A particle in a polyiamond of eleven triangles

·· ▲A ▼B ▲C ·· ▲D ▼E
▲F ▼G ▲H ▼I ▲J ▼K ··

These equilateral triangles of side 1 are joined along their common edges. Bound the lowest eigenvalue λ₁ of the continuum −∇² with hard walls. Where is the particle?

Bounds are rounded outwards (lower ones down, upper ones up), and the tabulated levels μ are rounded down. Gaps come from the printed bounds.

The area is 11√3/4, so Faber–Krahn gives λ₁ ≥ 3.814. Along the three lattice directions, chord lengths ℓ are at most (3, 2, 2) in G, H, I and J; (2, 2, 2) in A, B and C; (3, 2, 1) in F and K. Each chord costs at least π²/ℓ², |∇ψ|² is 2/3 of the three squared derivatives' sum, and no triangle, listed or not, has a smaller Σ1/ℓ² than the first, so λ₁ ≥ (2π²/3)(1/9 + 1/4 + 1/4) ≥ 4.020.

Crouzeix–Raviart functions are linear on each triangle and match only at edge midpoints. Their lowest level μ obeys μu = 16u − 4s, where s sums u over the other edges of an edge's two triangles. By Collatz–Wielandt, the largest s/u for any positive u on the 11 inner edges bounds μ from below:

edge | u | s | s/u ≤
AB | 38 | 60 + 41 = 101 | 2.658
AG | 60 | 38 + 50 + 71 = 159 | 2.650
BC | 41 | 38 + 71 = 109 | 2.659
CI | 71 | 41 + 79 + 68 = 188 | 2.648
DE | 6 | 14 | 2.334
DK | 14 | 6 + 31 = 37 | 2.643
FG | 50 | 60 + 71 = 131 | 2.620
GH | 71 | 60 + 50 + 79 = 189 | 2.662
HI | 79 | 71 + 71 + 68 = 210 | 2.659
IJ | 68 | 71 + 79 + 31 = 181 | 2.662
JK | 31 | 14 + 68 = 82 | 2.646

So μ ≥ 16 − 4×189/71 = 380/71, from GH. Liu's bound 1/λ₁ ≤ 1/μ + (0.1893h)² allows for what such functions miss on triangles of side h. With h = 1 it gives λ₁ ≥ 4.490. From above, take a continuous piecewise linear ψ with these values on the lattice with h = 1/2, where dots lie on the wall:

         ·   ·   ·       ·   ·   ·
       ·  11  11   ·   ·   0   ·
     ·  13  19  13   ·   1   ·
   ·   7  13  13   7   2   ·
 ·   ·   ·   ·   ·   ·   ·

With Σψ² = 1382 and Σψψ′ = 2700 over neighbouring pairs, λ₁ ≤ 32(4146 − 2700)/(4146 + 2700) ≤ 6.759. On finer meshes, the same two methods give:

h | edges | μ | lower | upper | gap/upper | time
1/2 | 55 | 5.8504 | 5.559 | 6.752 | 18% | 5 ms
1/4 | 242 | 6.01806 | 5.938 | 6.283 | 5.5% | 10 ms
1/8 | 1012 | 6.0729 | 6.052 | 6.155 | 1.7% | 20 ms
1/16 | 4136 | 6.091 | 6.085 | 6.118 | 0.54% | 0.1 s (also bounding λ₂ to λ₅)

Given λ₂ ≥ 11.9 from the last mesh, Lehmann–Goerisch with 837 quartic functions narrows this to 6.101537 ≤ λ₁ ≤ 6.101624.

From the largest down, the probabilities in the best trial state, and in brackets those of the Crouzeix–Raviart eigenvector at h = 1 (both uncertified), are I 21.7% (25.6%), G 19.0% (17.5%), H 16.4% (18.1%), C 14.1% (10.8%), A 13.3% (8.0%), B 11.9% (5.0%), J 2.2% (9.0%), F 0.9% (3.9%), K 0.4% (1.8%), D 0.1% (0.3%) and E <0.1% (<0.1%).